A two-dimensional exciton on an ionized acceptor in a trap: a lower bound from the local energy, built term by term

Particles 1 and 2 move in the xy plane with masses 1 and 4 and charges −1 and 1, around a fixed particle 3 of charge −1. The distances of 1 and 2 from 3 are a and b, and from each other u. Throughout, ∇² stands for Σ∇ᵢ²/mᵢ and ∇f·∇g for Σ∇ᵢf·∇ᵢg/mᵢ, summed over the moving particles. Harmonic traps of frequencies 1.5 and 3 pull 1 and 2 towards 3. E is the ground-state energy. In units with ħ = 1, in which the Coulomb energy of unit charges at unit distance is 1,
  H = −∇²/2 + V, with V = 1/a − 1/b − 1/u + 9a²/8 + 18b².
A large variational calculation gives E ≈ −6.15071 (computed). The task is to prove a lower bound without a basis set.

The configurations are |a − b| ≤ u ≤ a + b. The cosines of the triangle's angles at 1, 2 and 3 are c₁ = (a² + u² − b²)/(2au), c₂ = (b² + u² − a²)/(2bu) and c = (a² + b² − u²)/(2ab). The lowest state is unique and has no nodes, so it is a function of a, b and u. With Δ = ∇²,
  |∇a|² = 1, |∇b|² = 1/4, |∇u|² = 5/4, ∇a·∇b = 0, ∇a·∇u = c₁, ∇b·∇u = c₂/4, Δa = 1/a, Δb = 1/(4b), Δu = 5/(4u).

The local energy of φ = exp(−S) is
  W = Hφ/φ = V + ΔS/2 − |∇S|²/2.
For any state ψ of this form, integration by parts gives ⟨ψ|H − W|ψ⟩ = ∫|∇ψ − ψ∇φ/φ|²/2 ≥ 0, so E ≥ inf W (Barta's inequality). Here S must be finite inside the region. It may have cusps, but no kink across a surface, which would add a delta function to W. W is concave in the coefficients of S, so optimizing them is a convex problem with one constraint for each configuration, and only a few constraints are active. Adding a multiple of f to S changes W at the rate Δf/2 − ∇S·∇f. It can raise the best bound by at most its coefficient times the sum of these rates, weighted by the active constraints' Lagrange multipliers. Limits are for ε → 0⁺. Where W diverges, the constraint is that its leading coefficient is not negative, and the rates are those of that coefficient. The rates use the printed coefficients. Multipliers and optimized values are only computed. The multipliers add up to 1, apart from those where W diverges, and negligible ones are left out. “Proved” means that W ≥ the bound, with its denominators cleared, was verified rigorously for all configurations by Bernstein subdivision. Proved bounds are rounded down, and the gaps and their percentages come from the bounds and E as printed.

Start with S = αa + βb + γu + δa² + ηb², for which
  W = (α + 2)/(2a) + (β − 8)/(8b) + (5γ − 8)/(8u) − 5γ²/8 + 2δ + η/2 + 9a²/8 + 18b² − (α + 2δa)²/2 − (β + 2ηb)²/8 − γc₁(α + 2δa) − γc₂(β + 2ηb)/4.
With η = 0.5, δ = 0.5, γ = 1.6, β = 8 and α = −0.9, E ≥ −10.2 is proved, which leaves a gap of 4.0 to the computed E.
At the optimum, the active constraints are:
  (1) a = 0.89, b = 0.07, u = 0.96 (in line on opposite sides of 3): multiplier 0.83
  (2) a = 0.23, b = 0.26, u = 0.03 (in line on the same side of 3): multiplier 0.17
  (3) a = 1 + ε, b = ε, u = 1 (particle 2 at 3, in line on the same side of 3): εW → β/8 − 1, multiplier 6.9

Each new term comes from a scan of simple ones, with constants sized from the variational wave function. Every candidate in turn is added, with all the coefficients roughly optimized, and one is picked by how much of the gap it closes, with a penalty for a long Δf. The other candidates shown are sampled afterwards, favouring those that gain, but leaving out any that beat it or nearly tie. Pairs of the candidates shown are tried too, though some may be skipped. A pair is kept only if it looks clearly better than those tried that include the term picked and have no tiny coefficient. The search also tries dropping a term that it added earlier, or changing any constant in it. These tries are reported only when they are adopted.

Round 1. About 170 candidates are tried for a term ζf, including these:
  f = ln(0.2 + u), Δf = 25/(4u(1 + 5u)²).
  f = ln(1 + a² + b² + u²), Δf = (10 + 3a² + 12b²)/(1 + a² + b² + u²)².
  f = a/(1 + b + u), Δf = 1/(a(1 + b + u)) − a/(4b(1 + b + u)²) − 5a/(4u(1 + b + u)²) − 2c₁/(1 + b + u)² + a(3 + c₂)/(1 + b + u)³.
  f = ab, Δf = a/(4b) + b/a.
  f = u²/(0.3 + a + b), Δf = 5/(0.3 + a + b) − u²/(a(0.3 + a + b)²) − u²/(4b(0.3 + a + b)²) − u(4c₁ + c₂)/(0.3 + a + b)² + 5u²/(2(0.3 + a + b)³).
With all the coefficients optimized again:
  f | rates at (1), (2), (3) | weighted sum | best ζ | bound
  ln(0.2 + u) | −3.4, 58, 0 | 7.0 | 0.53 | −7.8
  ln(1 + a² + b² + u²) | −3.2, 3.9, 0 | −2.0 | −1.3 | −8.9
  a/(1 + b + u) | 0.32, 2.3, −0.031 | 0.44 | 0.74 | −9.9
  ab | −0.63, 0.70, 0.13 | 0.49 | no gain (meaning under about 1% of what is left to gain)
  u²/(0.3 + a + b) | −4.1, 2.9, −0.074 | −3.4 | −1.1 | −7.6
Keep u²/(0.3 + a + b), so that S = αa + βb + γu + δa² + ηb² + ζu²/(0.3 + a + b).
With ζ = −1.1, η = −1, δ = 0.6, γ = 1.7, β = 8 and α = −0.2, E ≥ −7.6 is proved, which leaves a gap of 1.4.
At the optimum, the active constraints are:
  (1) a = 0.834, b = 0.092, u = 0.848 (96° apart as seen from 3): multiplier 0.83
  (2) a = 0.177, b = 0.239, u = 0.062 (in line on the same side of 3): multiplier 0.17
  (3) a = ε + ε², b = ε², u = ε (both at 3, in line on the same side of 3): ε²W → β/8 − 1, multiplier 7.2

Round 2. About 170 candidates are tried for a term κf, including these:
  f = (b − u)/(0.3 + b + u), Δf = 1/(4b(0.3 + b + u)) − 5/(4u(0.3 + b + u)) − (b − u)/(4b(0.3 + b + u)²) − 5(b − u)/(4u(0.3 + b + u)²) + 2/(0.3 + b + u)² + (3 + c₂)(b − u)/(0.3 + b + u)³.
  f = a²/(0.3 + b + u)², Δf = 4/(0.3 + b + u)² − a²/(2b(0.3 + b + u)³) − 5a²/(2u(0.3 + b + u)³) − 8ac₁/(0.3 + b + u)³ + 3a²(3 + c₂)/(0.3 + b + u)⁴.
  f = (b − u)²/(0.3 + b + u), Δf = (b − u)/(2b(0.3 + b + u)) − 5(b − u)/(2u(0.3 + b + u)) + (3 − c₂)/(0.3 + b + u) − (b − u)²/(4b(0.3 + b + u)²) − 5(b − u)²/(4u(0.3 + b + u)²) + 4(b − u)/(0.3 + b + u)² + (3 + c₂)(b − u)²/(0.3 + b + u)³.
  f = ln(0.5 + a + u), Δf = 1/(a(0.5 + a + u)) + 5/(4u(0.5 + a + u)) − (9 + 8c₁)/(4(0.5 + a + u)²).
  f = b²/(0.5 + a + b + u), Δf = 1/(0.5 + a + b + u) − b²/(a(0.5 + a + b + u)²) − 5b²/(4u(0.5 + a + b + u)²) − b(5 + 4c₂)/(4(0.5 + a + b + u)²) + b²(5 + 4c₁ + c₂)/(0.5 + a + b + u)³.
  f = au/(2 + a + u)², Δf = 5a/(4u(2 + a + u)²) + u/(a(2 + a + u)²) + 2c₁/(2 + a + u)² − a(15 + 8c₁)/(2(2 + a + u)³) − 2u(3 + 2c₁)/(2 + a + u)³ + 3au(9 + 8c₁)/(2(2 + a + u)⁴).
  f = (u − a)³/(0.05 + b)², Δf = −3(u − a)²/(a(0.05 + b)²) + 15(u − a)²/(4u(0.05 + b)²) + 3(9 − 8c₁)(u − a)/(2(0.05 + b)²) − (u − a)³/(2b(0.05 + b)³) − 3c₂(u − a)²/(0.05 + b)³ + 3(u − a)³/(2(0.05 + b)⁴).
With all the coefficients optimized again:
  f | rates at (1), (2), (3) | weighted sum | best κ | bound
  (b − u)/(0.3 + b + u) | −0.552, −11.3, 0.417 | 0.62 | 0.28 | −7.41
  a²/(0.3 + b + u)² | 0.78, 10, 0 | 2.3 | 0.35 | −7.06
  (b − u)²/(0.3 + b + u) | 0.75, −2.2, 0 | 0.25 | no gain
  ln(0.5 + a + u) | −1.4, 14, 0 | 1.2 | 0.12 | −7.46
  b²/(0.5 + a + b + u) | 0.048, −1.3, 0 | −0.18 | −2.6 | −7.22
  au/(2 + a + u)² | −0.092, 0.049, 0 | −0.068 | −2.2 | −7.44
  (u − a)³/(0.05 + b)² | 0.52, −18, 0 | −2.6 | −0.044 | −7.47
Keep a²/(0.3 + b + u)², so that S = αa + βb + γu + δa² + ηb² + ζu²/(0.3 + a + b) + κa²/(0.3 + b + u)².
With κ = 0.3, ζ = −1.06, η = −0.1, δ = 0.72, γ = 1.9, β = 8.04 and α = −0.82, E ≥ −7.1 is proved, which leaves a gap of 0.95.
At the optimum, the active constraints are:
  (1) a = 0.481, b = 0.108, u = 0.545 (121° apart as seen from 3): multiplier 0.67
  (2) a = 1.356, b = 0.076, u = 1.28 (in line on the same side of 3): multiplier 0.25
  (3) a = 0.16, b = 0.3, u = 0.14 (in line on the same side of 3): multiplier 0.08
  (4) a = 0.17 + ε, b = ε, u = 0.17 (particle 2 at 3, in line on the same side of 3): the coefficient of 1/ε in W, multiplier 7.3
  (5) a = 0.6, b = 0.6 + ε, u = ε (particles 1 and 2 together): εW → 5γ/8 − 50κ/81 − 1, multiplier 1.2

Round 3. About 170 candidates are tried for a term νf, including these:
  f = ln(0.2 + u²), Δf = 25/(1 + 5u²)².
  f = b²/(a + u), Δf = 1/(a + u) − b²/(a(a + u)²) − 5b²/(4u(a + u)²) − bc₂/(a + u)² + b²(9 + 8c₁)/(2(a + u)³).
  f = u²/(3 + a + b), Δf = 5/(3 + a + b) − u²/(a(3 + a + b)²) − u²/(4b(3 + a + b)²) − u(4c₁ + c₂)/(3 + a + b)² + 5u²/(2(3 + a + b)³).
  f = bu/(b + u), Δf = −(2a²bu − 5b⁴ + 3b³u − bu³ − u⁴)/(4bu(b + u)³).
  f = ab/(a + b), Δf = (a − b)(a³ − 4b³)/(4ab(a + b)³).
  f = (a − b)²/(3 + a + b), Δf = 2(a − b)/(a(3 + a + b)) − (a − b)/(2b(3 + a + b)) + 5/(2(3 + a + b)) − (a − b)²/(a(3 + a + b)²) − (a − b)²/(4b(3 + a + b)²) − 3(a − b)/(3 + a + b)² + 5(a − b)²/(2(3 + a + b)³).
With all the coefficients optimized again:
  f | rates at (1), (2), (3), (4), (5) | weighted sum | best ν | bound
  ln(0.2 + u²) | −3.4, 0.10, 5.0, 0, 0 | −1.9 | −0.12 | −6.92
  b²/(a + u) | 0.064, 0.078, −9.1, 0, −0.63 | −1.4 | −0.32 | −6.85
  u²/(3 + a + b) | −0.13, 0.65, 0.39, −0.00036, 0 | 0.10 | 0.34 | −7.04
  bu/(b + u) | −0.97, −0.56, −1.2, 0.13, 0.63 | 0.82 | 0.56 | −6.77
  ab/(a + b) | −0.992, −0.543, 0.890, 0.125, 0 | 0.18 | 0.39 | −7.01
  (a − b)²/(3 + a + b) | 0.53, −0.37, −0.19, −0.014, 0 | 0.15 | 0.34 | −7.04
Keep bu/(b + u), so that S = αa + βb + γu + δa² + ηb² + ζu²/(0.3 + a + b) + κa²/(0.3 + b + u)² + νbu/(b + u).
With ν = 0.6, κ = 0.3, ζ = −0.63, η = 0.7, δ = 0.75, γ = 1.3, β = 7.54 and α = −0.73, E ≥ −6.78 is proved, which leaves a gap of 0.63.
At the optimum, the active constraints are:
  (1) a = 1.032, b = 0.144, u = 1.152 (144° apart as seen from 3): multiplier 0.5
  (2) a = 0.442, b = 0.031, u = 0.411 (in line on the same side of 3): multiplier 0.39
  (3) a = 0.198, b = 0.28, u = 0.082 (in line on the same side of 3): multiplier 0.11
  (4) a = 0.6, b = 0.6 + ε, u = ε (particles 1 and 2 together): εW → 5γ/8 − 50κ/81 + 5ν/8 − 1, multiplier 0.068
  (5) a = 1/ε + ε, b = ε, u = 1/ε (particle 2 at 3, particle 1 far away, in line on the same side of 3): ε²W → 9/8 − 2δ², multiplier 0.04

Round 4. About 170 candidates are tried for a term τf, including these:
  f = abu/(0.5 + a + b + u)².
  f = a²/(3 + b + u)², Δf = 4/(3 + b + u)² − a²/(2b(3 + b + u)³) − 5a²/(2u(3 + b + u)³) − 8ac₁/(3 + b + u)³ + 3a²(3 + c₂)/(3 + b + u)⁴.
  f = au/(a + u), Δf = (5a⁴ + 3a³u − 8ab²u + 4au³ + 4u⁴)/(4au(a + u)³).
  f = ln(0.2 + (a − b)²), Δf = 2(a − b)/(a(0.2 + (a − b)²)) − (a − b)/(2b(0.2 + (a − b)²)) + 5/(2(0.2 + (a − b)²)) − 5(a − b)²/(0.2 + (a − b)²)².
  f = bu/(1 + b + u), Δf = 5b/(4u(1 + b + u)) + u/(4b(1 + b + u)) + c₂/(2(1 + b + u)) − b(15 + 2c₂)/(4(1 + b + u)²) − u(3 + 2c₂)/(4(1 + b + u)²) + bu(3 + c₂)/(1 + b + u)³.
With all the coefficients optimized again:
  f | rates at (1), (2), (3), (4), (5) | weighted sum | best τ | bound
  abu/(0.5 + a + b + u)² | −0.21, 0.14, −0.061, 0.078, 0 | −0.052 | −3.4 | −6.65
  a²/(3 + b + u)² | 0.0067, 0.015, 0.25, −0.0096, 0 | 0.036 | 2.2 | −6.71
  au/(a + u) | −0.99, 0.63, −1.8, 0.63, 0 | −0.40 | −0.19 | −6.73
  ln(0.2 + (a − b)²) | −0.48, −4.0, 0.88, 0, 0 | −1.7 | −0.033 | −6.73
  bu/(1 + b + u) | −0.71, 0.45, 0.58, 0.23, 0 | −0.10 | −0.66 | −6.73
Keep abu/(0.5 + a + b + u)², so that S = αa + βb + γu + δa² + ηb² + ζu²/(0.3 + a + b) + κa²/(0.3 + b + u)² + νbu/(b + u) + τabu/(0.5 + a + b + u)².
With τ = −3, ν = 1.07, κ = 0.26, ζ = −0.64, η = 1.3, δ = 0.74, γ = 1.3, β = 7.33 and α = −0.6, E ≥ −6.67 is proved, which leaves a gap of 0.52.
At the optimum, the active constraints are:
  (1) a = 1.044, b = 0.165, u = 1.181 (144° apart as seen from 3): multiplier 0.29
  (2) a = 0.576, b = 0.033, u = 0.543 (in line on the same side of 3): multiplier 0.29
  (3) a = 0.369, b = 0.046, u = 0.389 (113° apart as seen from 3): multiplier 0.22
  (4) a = 0.22, b = 0.34, u = 0.12 (in line on the same side of 3): multiplier 0.1
  (5) a = 1.82, b = 0.17, u = 1.95 (138° apart as seen from 3): multiplier 0.05
  (6) a = 0.18, b = 0.09, u = 0.09 (in line on the same side of 3): multiplier 0.05
  (7) a = 5, b = 5 + ε, u = ε (particles 1 and 2 together): the coefficient of 1/ε in W, multiplier 0.3

Round 5. About 170 candidates are tried for a term ξf, including these:
  f = ln(2 + u²), Δf = 10/(2 + u²)².
  f = ln(2 + b² + u²), Δf = (12 + a² + 4b²)/(2 + b² + u²)².
  f = ln(0.2 + a), Δf = 5/(a(1 + 5a)²).
  f = (b − u)²/(1 + b + u), Δf = (b − u)/(2b(1 + b + u)) − 5(b − u)/(2u(1 + b + u)) + (3 − c₂)/(1 + b + u) − (b − u)²/(4b(1 + b + u)²) − 5(b − u)²/(4u(1 + b + u)²) + 4(b − u)/(1 + b + u)² + (3 + c₂)(b − u)²/(1 + b + u)³.
  f = (b − u)³/(0.2 + a)², Δf = 3(b − u)²/(4b(0.2 + a)²) − 15(b − u)²/(4u(0.2 + a)²) + 3(3 − c₂)(b − u)/(0.2 + a)² − 2(b − u)³/(a(0.2 + a)³) + 12c₁(b − u)²/(0.2 + a)³ + 6(b − u)³/(0.2 + a)⁴.
  f = ln(0.5 + a² + u²), Δf = 2(9 + 2a² + 8b²)/(1 + 2a² + 2u²)².
  f = b²/(0.5 + a + u), Δf = 1/(0.5 + a + u) − b²/(a(0.5 + a + u)²) − 5b²/(4u(0.5 + a + u)²) − bc₂/(0.5 + a + u)² + b²(9 + 8c₁)/(2(0.5 + a + u)³).
With all the coefficients optimized again:
  f | best ξ | bound
  ln(2 + u²) | −0.12 | −6.64
  ln(2 + b² + u²) | −0.11 | −6.64
  ln(0.2 + a) | no gain
  (b − u)²/(1 + b + u) | −0.39 | −6.60
  (b − u)³/(0.2 + a)² | −0.041 | −6.62
  ln(0.5 + a² + u²) | no gain
  b²/(0.5 + a + u) | −0.60 | −6.58
Keep b²/(0.5 + a + u), so that S = αa + βb + γu + δa² + ηb² + ζu²/(0.3 + a + b) + κa²/(0.3 + b + u)² + νbu/(b + u) + τabu/(0.5 + a + b + u)² + ξb²/(0.5 + a + u).
With ξ = −0.6, τ = −4, ν = 0.9, κ = 0.2, ζ = −0.73, η = 1.9, δ = 0.74, γ = 1.333, β = 7.492 and α = −0.56, E ≥ −6.6 is proved, which leaves a gap of 0.45.
At the optimum, the active constraints are:
  (1) a = 0.624, b = 0.166, u = 0.704 (112° apart as seen from 3): multiplier 0.5
  (2) a = 0.331, b = 0.045, u = 0.35 (111° apart as seen from 3): multiplier 0.23
  (3) a = 0.697, b = 0.019, u = 0.678 (in line on the same side of 3): multiplier 0.15
  (4) a = 0.204, b = 0.128, u = 0.076 (in line on the same side of 3): multiplier 0.06
  (5) a = 0.221, b = 0.255, u = 0.098 (22° apart as seen from 3): multiplier 0.04
  (6) a = 4.14, b = 0.19, u = 4.05 (61° apart as seen from 3): multiplier 0.02

Round 6. About 160 candidates are tried for a term θf, including these:
  f = ln(3/1000 + (u − a)²), Δf = −2(u − a)/(a(3/1000 + (u − a)²)) + 5(u − a)/(2u(3/1000 + (u − a)²)) + (9 − 8c₁)/(2(3/1000 + (u − a)²)) + (8c₁ − 9)(u − a)²/(3/1000 + (u − a)²)².
  f = ln(0.2 + a).
  f = (u − a)²/(0.3 + b), Δf = −2(u − a)/(a(0.3 + b)) + 5(u − a)/(2u(0.3 + b)) + (9 − 8c₁)/(2(0.3 + b)) − (u − a)²/(4b(0.3 + b)²) − c₂(u − a)/(0.3 + b)² + (u − a)²/(2(0.3 + b)³).
  f = 1/(2 + a + b + u), Δf = −1/(a(2 + a + b + u)²) − 1/(4b(2 + a + b + u)²) − 5/(4u(2 + a + b + u)²) + (5 + 4c₁ + c₂)/(2 + a + b + u)³.
  f = ln(0.5 + a + u).
  f = ln(2 + a² + b²), Δf = 5/(2 + a² + b²) − 4a²/(2 + a² + b²)² − b²/(2 + a² + b²)².
With all the coefficients optimized again:
  f | rates at (1), (2), (3), (4), (5), (6) | weighted sum | best θ | bound
  ln(3/1000 + (u − a)²) | −32, 53, 34, −110, −110, −27 | −10 | no gain
  ln(0.2 + a) | −1.1, −0.47, −1.2, −0.35, 3.1, −1.4 | −0.76 | −0.19 | −6.49
  (u − a)²/(0.3 + b) | 0.18, 0.64, 0.42, −4.1, 4.3, 0.12 | 0.23 | 0.029 | −6.57
  1/(2 + a + b + u) | 0.37, 0.061, −0.40, −1.3, −0.51, 0.12 | 0.043 | 0.79 | −6.55
  ln(0.5 + a + u) | −1.6, −1.0, 0.0027, 8.8, 5.9, −1.3 | −0.29 | −0.12 | −6.55
  ln(2 + a² + b²) | 0.033, 0.79, 0.13, 0.72, 0.67, −2.7 | 0.23 | 0.44 | −6.53
Keep ln(0.2 + a), so that S = αa + βb + γu + δa² + ηb² + ζu²/(0.3 + a + b) + κa²/(0.3 + b + u)² + νbu/(b + u) + τabu/(0.5 + a + b + u)² + ξb²/(0.5 + a + u) + θ ln(0.2 + a).
With θ = −0.2, ξ = −1.5, τ = −4, ν = 0.5, κ = 0.25, ζ = −0.8, η = 1.86, δ = 0.71, γ = 1.46, β = 7.92 and α = −0.48, E ≥ −6.51 is proved, which leaves a gap of 0.36.

In all, S = −0.48a + 7.92b + 1.46u + 0.71a² + 1.86b² − 0.8u²/(0.3 + a + b) + 0.25a²/(0.3 + b + u)² + 0.5bu/(b + u) − 4abu/(0.5 + a + b + u)² − 1.5b²/(0.5 + a + u) − 0.2 ln(0.2 + a)
gives E ≥ −6.51. The gap is 8.9% of the first one. Optimized, all the terms give −6.49, and leaving out one that was added earlier would give:
  without u²/(0.3 + a + b): −7.87
  without a²/(0.3 + b + u)²: −6.71
  without bu/(b + u): −6.60
  without abu/(0.5 + a + b + u)²: −6.67
  without b²/(0.5 + a + u): −6.65